Quantum bond vibrations in a C₁₂H₁₀²⁻ skeleton with two six-membered rings

In a Su–Schrieffer–Heeger model without Coulomb terms, 14 π electrons in all, each of spin ½, move on 12 carbon atoms, bonded along 1–2–3–4–5–6–7–8–9–10–11–6, 2–7, 8–12. The one-electron matrix h has −t on each of the 13 bonds, and each t is the coordinate of its own untruncated oscillator, with the potential (t − 1)²/κ and the quantum ω. In units of an unstrained bond's hopping, κ = 0.4 and ω = 0.05. Enclose the ground energy E, counted from the free oscillators' zero-point energy.

Bounds are rounded outwards (lower ones down, upper ones up), and both terms of a bond's energy are rounded so as to lower it. The tables' gaps come from the printed numbers.

At t = 1, det(x + h) = x²(x − 1)²(x + 1)²(x² − 3)(x⁴ − 8x² + 13). The occupied Hückel levels are −2.394, −1.732, −1.506, −1.000, −1.000, 0, 0, which give −15.264. A Lewis structure that doubles 2–7, 4–5, 6–11, 8–12, 9–10, at t = 1.4, gives E ≤ −5·2.4 = −12.

At any geometry the electrons' energy is at least −tr|X| + 2μ, with X = h − μ, and tr|X| ≤ tr(A + XA⁻¹X)/2 for every matrix A > 0. That is quadratic in the t's, so H lies above a set of softened harmonic oscillators. For μ = 0 and a diagonal A, each atom adds −A/2. A bond gains −ct², with c the mean of 1/A on its two atoms, and its ground energy is −c/(1 − κc) + (ω/2)(√(1 − κc) − 1).
A = 1.9, as in McClelland's bound, gives E ≥ −12·0.95 − 13(0.6667 + 0.0028) = −20.1035. Better, take A = 1.3 on the two atoms with one bond, 1.8 on the six atoms with two bonds and 2.2 on the four atoms with three bonds:
two bonds of type 1–3: c = 175/286, 1 − κc = 108/143, energy −0.8102 − 0.0033
four bonds of type 2–2: c = 5/9, 1 − κc = 7/9, energy −0.7143 − 0.003
four bonds of type 2–3: c = 50/99, 1 − κc = 79/99, energy −0.633 − 0.0027
three bonds of type 3–3: c = 5/11, 1 − κc = 9/11, energy −0.5556 − 0.0024
So E ≥ −(2·1.3 + 6·1.8 + 4·2.2)/2 − 2·0.8135 − 4·0.7173 − 4·0.6357 − 3·0.558 = −19.813.

From above, relaxing the bonds to t = 1 + κp, with p the bond order, moves the levels to −2.92, −2.16, −1.85, −1.27, −1.26, 0, 0, at an elastic cost of 1.832. From the unrounded levels, that determinant gives E ≤ −17.092, and mixing in states with one phonon and one electron–hole pair gives E ≤ −17.109 (20 ms). The unrounded levels' HOMO–LUMO gap goes from 1.000 to 1.256. The tables give upper minus lower bound relative to the upper bound's gain over Hückel, here 1.845. The choice A = |X|, with μ at the Fermi level, makes the inequality exact at one geometry. At the relaxed one its diagonal is 1.18, 2.03, 1.62, 1.71, 1.62, 1.99, 1.88, 2.03, 1.62, 1.71, 1.62, 1.18. The first two rows are worked above, and each later bound is a separate certificate with a full matrix A.
A | E ≥ | gap
a number | −20.1035 | 162%
by number of bonds | −19.813 | 147%
|X| with every t ≈ 1.23 | −17.166 | 3.1%
|X| at the relaxed geometry | −17.152 | 2.3%
optimized (80 ms) | −17.151 | 2.3%

At the relaxed geometry the comparison potential touches the true one and is convex, so for classical nuclei that geometry is the global minimum (to 10⁻⁶ in energy). The optimized A leaves frequencies of 0.75, 0.76, 0.77, 0.78, 0.80, 0.82, 0.82, 0.83, 0.85, 0.86, 0.88, 0.88, 0.89 times ω. Against the determinant it loses 0.059, 0.50% of that in the potential's minimum and 99.50% in zero-point energy, while the phonon admixture gains 0.017. Uncertified:
bonds | Hückel p | relaxed t | mean t in the lower bound
1–2, 8–12 | 0.66 | 1.27 | 1.27
2–3, 8–9 | 0.52 | 1.20 | 1.20
2–7, 7–8 | 0.47 | 1.18 | 1.18
3–4, 9–10 | 0.68 | 1.27 | 1.27
4–5, 10–11 | 0.66 | 1.26 | 1.26
5–6, 6–11 | 0.54 | 1.21 | 1.21
6–7 | 0.55 | 1.22 | 1.22

one change | range of relaxed t | E ≥, relaxed A | E ≥, optimized A | E ≤ | gap
ω = 0.03 | as above | −17.128 | −17.128 | −17.102 | 1.4%
ω = 0.3 | as above | −17.444 | −17.432 | −17.177 | 13%
ω = 0.5 | as above | −17.677 | −17.649 | −17.222 | 22%
ω = 1 | as above | −18.260 | −18.163 | −17.309 | 42%
κ = 0.1 | 1.05 to 1.07 | −15.737 | −15.737 | −15.725 | 2.6%
κ = 0.2 | 1.09 to 1.14 | −16.209 | −16.209 | −16.186 | 2.5%
κ = 0.3 | 1.14 to 1.20 | −16.681 | −16.680 | −16.647 | 2.4%
κ = 1.2 | 1.52 to 1.88 | −20.924 | −20.921 | −20.806 | 2.1%
κ = 1.5 | 1.64 to 2.12 | unstable | −22.343 | −22.198 | 2.1%